23 free fermions in a floor plan of twelve rectangles

· A B C ·
· D E F ·
· G H I J
K L · · ·

The lettered columns are 1, 1, 1, 1 and 2 wide, and the rows, from the top, 1, 1, 2 and 2 high. Spinless fermions fill the lowest 23 levels λₙ of the continuum −∇² in their union, which has hard walls. Bound each level and the total energy. What would spin change?

Bounds are rounded outwards (lower ones down, upper ones up). Gaps and percentages come from the printed bounds.

With area 20, the Li–Yau bound on the sum is 2π×23²/20 ≥ 166.1. Cutting the region into rectangles, and freeing each side that isn't entirely wall, lowers every level. A rectangle's levels are π² times the sum of (half-waves/length)² along x and y:

piece | size | hard on | levels/π²
ABCDEFGHI | 3×4 | left, top | (1/6)² + (1/8)² = 25/576; (1/6)² + (3/8)² = 97/576; (1/2)² + (1/8)² = 17/64; (1/2)² + (3/8)² = 25/64; (1/6)² + (5/8)² = 241/576; (1/2)² + (5/8)² = 41/64; (5/6)² + (1/8)² = 409/576; (1/6)² + (7/8)² = 457/576; (5/6)² + (3/8)² = 481/576; (1/2)² + (7/8)² = 65/64; (5/6)² + (5/8)² = 625/576; (1/6)² + (9/8)² = 745/576; (7/6)² + (1/8)² = 793/576; (5/6)² + (7/8)² = 841/576; (7/6)² + (3/8)² = 865/576; (1/2)² + (9/8)² = 97/64; too high: (7/6)² + (5/8)² = 1009/576
J | 2×2 | right, bottom, top | (1/4)² + (1/2)² = 5/16; (3/4)² + (1/2)² = 13/16; (1/4)² + 1 = 17/16; (3/4)² + 1 = 25/16; too high: (5/4)² + (1/2)² = 29/16
KL | 2×2 | left, right, bottom | (1/2)² + (1/4)² = 5/16; (1/2)² + (3/4)² = 13/16; 1 + (1/4)² = 17/16; 1 + (3/4)² = 25/16; too high: (1/2)² + (5/4)² = 29/16

Hard partitions raise every level:

piece | size | levels/π²
ABCDEFGHI | 3×4 | (1/3)² + (1/4)² = 25/144; (1/3)² + (1/2)² = 13/36; (2/3)² + (1/4)² = 73/144; (1/3)² + (3/4)² = 97/144; (2/3)² + (1/2)² = 25/36; (2/3)² + (3/4)² = 145/144; 1 + (1/4)² = 17/16; (1/3)² + 1 = 10/9; 1 + (1/2)² = 5/4; (2/3)² + 1 = 13/9; 1 + (3/4)² = 25/16; (1/3)² + (5/4)² = 241/144; (4/3)² + (1/4)² = 265/144; 1 + 1 = 2; (2/3)² + (5/4)² = 289/144; too high: (4/3)² + (1/2)² = 73/36
J, KL | 2×2 | (1/2)² + (1/2)² = 1/2; (1/2)² + 1 = 5/4; 1 + (1/2)² = 5/4; 1 + 1 = 2; too high: (1/2)² + (3/2)² = 5/2

Crouzeix–Raviart levels μₙ on triangles of diameter at most h give 1/λₙ ≤ 1/μₙ + (0.1893h)² (Liu). This proves λ₂₅ ≥ 20.7, which lets the Lehmann–Goerisch method turn 24 piecewise polynomial Ritz functions into lower bounds. Level by level, there are four lower bounds and two upper ones:

n | ≥ cut | ≥ enclosing 6×6 box | ≥ Liu | ≥ Lehmann | ≤ Ritz | ≤ partitioned
1 | 0.42 | 0.54 | 1.54 | 1.5545 | 1.5546 | 1.72
2 | 1.66 | 1.37 | 3.02 | 3.0341 | 3.0342 | 3.57
3 | 2.62 | 1.37 | 3.75 | 3.7761 | 3.7763 | 4.94
4 | 3.08 | 2.19 | 4.62 | 4.6718 | 4.6719 | 4.94
5 | 3.08 | 2.74 | 4.90 | 4.9349 | 4.9350 | 5.01
6 | 3.85 | 2.74 | 6.25 | 6.3030 | 6.3031 | 6.65
7 | 4.12 | 3.56 | 6.39 | 6.4514 | 6.4515 | 6.86
8 | 6.32 | 3.56 | 8.16 | 8.2515 | 8.2516 | 9.94
9 | 7.00 | 4.66 | 8.85 | 8.9854 | 8.9855 | 10.49
10 | 7.83 | 4.66 | 9.91 | 10.0561 | 10.0563 | 10.97
11 | 8.01 | 4.93 | 10.68 | 10.8073 | 10.8074 | 12.34
12 | 8.01 | 5.48 | 11.03 | 11.1848 | 11.1850 | 12.34
13 | 8.24 | 5.48 | 11.37 | 11.5114 | 11.5115 | 12.34
14 | 10.02 | 6.85 | 12.15 | 12.3100 | 12.3102 | 12.34
15 | 10.48 | 6.85 | 12.18 | 12.3369 | 12.3371 | 12.34
16 | 10.48 | 7.12 | 13.31 | 13.5176 | 13.5180 | 14.26
17 | 10.70 | 7.12 | 14.01 | 14.2382 | 14.2387 | 15.43
18 | 12.76 | 7.95 | 15.42 | 15.6917 | 15.6925 | 16.52
19 | 13.58 | 7.95 | 15.98 | 16.2831 | 16.2845 | 18.17
20 | 14.41 | 8.77 | 16.50 | 16.8017 | 16.8027 | 19.74
21 | 14.82 | 9.32 | 17.23 | 17.5463 | 17.5487 | 19.74
22 | 14.95 | 9.32 | 18.47 | 18.8079 | 18.8122 | 19.74
23 | 15.42 | 10.14 | 19.21 | 19.5933 | 19.6101 | 19.81

Below, bracketing sums the cut and partitioned columns, and the finer Liu row and the last row sum theirs. The other rows are separate runs. Rows with a polynomial degree use Lehmann–Goerisch and Ritz, on meshes that are plain or graded towards the re-entrant corners. Liu's totals are compared with the last upper bound.

method | size | total ≥ | total ≤ | gap/upper | time
bracketing | 3 and 3 pieces | 191 | 271 | 30% | –
Liu, h = 0.56 | 396 edges | 202.5 | – | 19% | 70 ms
Liu, h = 0.14 | 6624 edges | 244.9 | – | 1.5% | 1.4 s
degree 2 | 117 functions | no bound, as Ritz value 24 is 23.86 | 270.6 | – | 10 ms
degree 3 | 280 functions | 235 | 251 | 6.4% | 40 ms
degree 3, graded | 622 functions | 240.3 | 250.0 | 3.9% | 80 ms
degree 5, graded | 2756 functions | 248.649 | 248.679 | 0.012% | 0.3 s

With spin ½, the 23 particles can share orbitals.

up, down | lower | upper | share of the polarized energy
22, 1 | 230.61 | 230.63 | 93%
21, 2 | 214.83 | 214.85 | 86%
20, 3 | 201.06 | 201.08 | 81%
19, 4 | 188.93 | 188.95 | 76%
18, 5 | 177.58 | 177.60 | 71%
17, 6 | 168.19 | 168.21 | 68%
16, 7 | 160.41 | 160.42 | 65%
15, 8 | 155.14 | 155.15 | 62%
14, 9 | 151.79 | 151.80 | 61%
13, 10 | 149.54 | 149.55 | 60%
12, 11 | 148.83 | 148.84 | 60%